Free energy of the three-state Potts ferromagnet on a three-dimensional net with coordination 3, 4 and 7

The infinite net has sites A, B and C in each cell (x,y,z). The bonds are A–A(0,0,1), A–B, A–B(0,1,0), A–B(0,0,−1), A–C, A–C(0,0,−1), B–C(1,0,0) and their translates, where a bare letter means cell 0. Each site has one of the colours a, b, c, and δᵢⱼ is 1 for equal colours and 0 otherwise. The Boltzmann weight has a factor 2^δᵢⱼ for each bond. Z sums these weights on a box of N sites with free boundaries. Bound p = lim (ln Z)/N, which is −βf per site.

Bounds are rounded outwards (lower ones down, upper ones up). Gaps and percentages come from the printed numbers.

Give the states a, b, c independent probabilities (1/40, 19/20, 1/40) on A; (1/13, 11/13, 1/13) on B; (1/8, 3/4, 1/8) on C. By Gibbs–Bogoliubov, p is at least any state's entropy plus its mean log weight, here 0.5016 + 1.8061 ln 2, so p ≥ 1.7534.

Order the sites by z, then y, then x, then letter, and write the weight as a product of one factor W per site, which depends on that site and on a few earlier ones, its shield. Summing over the last site turns its W into a number R(shield), and so on backwards, so each site multiplies Z by between min R and max R. Moving a positive factor from some sites in one W to their translates in another leaves p unchanged, and can make R more even. Each site is numbered 0, and its shield 1, 2, … is the first k of its list, but always includes those before the semicolon, with which it interacts.
A: C(0,0,−1), B(0,0,−1), A(0,0,−1); A(0,−1,0), B(−1,0,0), A(0,1,−1), B(0,1,−1), C(0,1,−1), B(0,−1,0)
B: A, A(0,−1,0); A(1,0,−1), B(1,0,−1), C(1,0,−1), B(−1,0,0), A(1,−1,0), B(0,−1,0), C(0,−1,0)
C: A, B(−1,0,0); B, A(0,−1,0), B(0,−1,0), C(0,−1,0), A(−1,0,0), A(0,1,−1), B(0,1,−1)
Shield states are listed up to permuting the colours.

With nothing moved, only the sites that interact with site 0 matter.
A: W = 2^(δ₀₁ + δ₀₂ + δ₀₃), so R(aaa) = 8 + 2 = 10, R(aab) = R(aba) = R(abb) = 4 + 2 + 1 = 7, R(abc) = 3×2 = 6.
B: W = 2^(δ₀₁ + δ₀₂), so R(aa) = 4 + 2 = 6, R(ab) = 2×2 + 1 = 5.
C: W = 2^(δ₀₁ + δ₀₂), so R(aa) = 4 + 2 = 6, R(ab) = 2×2 + 1 = 5.
Hence 6 × 5 × 5 ≤ e^(3p) ≤ 10 × 6 × 6, and 1.670 ≤ p ≤ 1.963.

At k = 2, move factors from 2,3 of A to 0,1 of B and 1,3 of A to 0,1 of C.
A: W = 2^(δ₀₁ + δ₀₂ + δ₀₃) · (5/6)^(δ₁₃ + δ₂₃), so R(aaa) = 50/9 + 2×25/36 = 125/18, R(aab) = 4 + 2 + 1 = 7, R(aba) = R(abb) = 10/3 + 5/3 + 5/6 = 35/6, R(abc) = 3×2 = 6.
B: W = 2^(δ₀₁ + δ₀₂) · (6/5)^δ₀₁, so R(aa) = 24/5 + 2 = 34/5, R(ab) = 12/5 + 2 + 1 = 27/5.
C: W = 2^(δ₀₁ + δ₀₂) · (6/5)^δ₀₁, so R(aa) = 24/5 + 2 = 34/5, R(ab) = 12/5 + 2 + 1 = 27/5.
Hence 35/6 × 27/5 × 27/5 ≤ e^(3p) ≤ 7 × 34/5 × 34/5, and 1.712 ≤ p ≤ 1.927.

At k = 4, move factors from 2,3 of A to 0,1 of B; 1,2 of A to 0,3 of C; 1,3 of A to 0,1 of C; 1,2 of B to 0,4 of A and 1,3 of C to 1,0 of B.
A: W = 2^(δ₀₁ + δ₀₂ + δ₀₃) · (5/6)^(δ₁₂ + δ₁₃ + δ₂₃) · (5/4)^δ₀₄, so R(aaaa) = 625/108 + 2×125/216 = 125/18, R(aaab) = 125/27 + 625/864 + 125/216 = 5125/864, R(aaba) = R(abaa) = R(abbb) = 25/6 + 5/3 + 5/6 = 20/3, R(aabb) = R(abab) = R(abba) = 10/3 + 25/12 + 5/6 = 25/4, R(aabc) = R(abac) = R(abbc) = 10/3 + 5/3 + 25/24 = 145/24, R(abca) = R(abcb) = R(abcc) = 5/2 + 2×2 = 13/2.
B: W = 2^(δ₀₁ + δ₀₂) · (6/5)^δ₀₁ · (4/5)^δ₁₂ · (17/16)^δ₀₁, so R(aaaa) = R(aaab) = R(aaba) = R(aabb) = R(aabc) = 102/25 + 2×4/5 = 142/25, and otherwise R = 111/20.
C: W = 2^(δ₀₁ + δ₀₂) · (6/5)^(δ₀₁ + δ₀₃) · (16/17)^δ₁₃, so R(aaaa) = R(aaab) = 2304/425 + 2×16/17 = 3104/425, R(aaba) = R(aabb) = R(aabc) = 24/5 + 6/5 + 1 = 7, R(abaa) = R(abab) = R(abac) = 1152/425 + 32/17 + 16/17 = 2352/425, R(abba) = R(abbb) = R(abbc) = 2×12/5 + 1 = 29/5, R(abca) = R(abcb) = R(abcc) = 12/5 + 2 + 6/5 = 28/5.
Hence 5125/864 × 111/20 × 2352/425 ≤ e^(3p) ≤ 125/18 × 142/25 × 3104/425, and 1.735 ≤ p ≤ 1.888.

Next, arbitrary moved factors are optimized for each side separately, the lower one by a local search, which tries breaking the symmetry only up to k = 8. The upper bound is then the Markov entropy decomposition, which replaces the entropy per site by that of a site given its shield. Gaps are relative to Δ = p − 1.6377, the gain over uniformly random states, which is 0.165 at the midpoint of the best bounds.
k | shield states | p ≥ | p ≤ | gap/Δ | time
2 | 9 | 1.773 | 1.925 | 92% | 0.2 s
3 | 15 | 1.777 | 1.900 | 75% | 0.2 s
4 | 42 | 1.778 | 1.874 | 58% | 0.3 s
5 | 123 | 1.782 | 1.844 | 38% | 0.4 s
6 | 366 | 1.783 | 1.835 | 32% | 0.7 s
7 | 1,095 | 1.784 | 1.832 | 29% | 2 s
8 | 3,282 | 1.785 | 1.823 | 23% | 8 s
9 | 9,843 | 1.785 | 1.821 | 22% | 5 s

Adding B(−1,0,0) for A, C(1,0,−1) for B and B(0,−1,0) for C at k = 5 divides the gap by 1.5. The Bethe approximation, 1.7799, lies 3.1% of Δ below the best lower bound. At k = 6, the upper bound is 1.963 with nothing moved, no better with one-site factors, 1.838 with pairs and 1.835 with triples, as with all factors.

The local distribution that attains the k = 9 upper bound has, uncertified, ⟨δᵢⱼ⟩ = 0.641, against 0.774 in the product state. With the weight 2^(δᵢⱼ) changed to w^(δᵢⱼ), w = 3/2 gives p ≤ 1.465 and w = 8/3 gives p ≤ 2.348. As p is convex in ln w, with slope (7/3)⟨δᵢⱼ⟩, chords to p ≥ 1.785 prove 0.47 ≤ ⟨δᵢⱼ⟩ ≤ 0.84, averaged over bonds. For the entropy s = p − (7/3)⟨δᵢⱼ⟩ ln(2) that means 0.42 ≤ s ≤ 1.07, out of ln 3 = 1.099.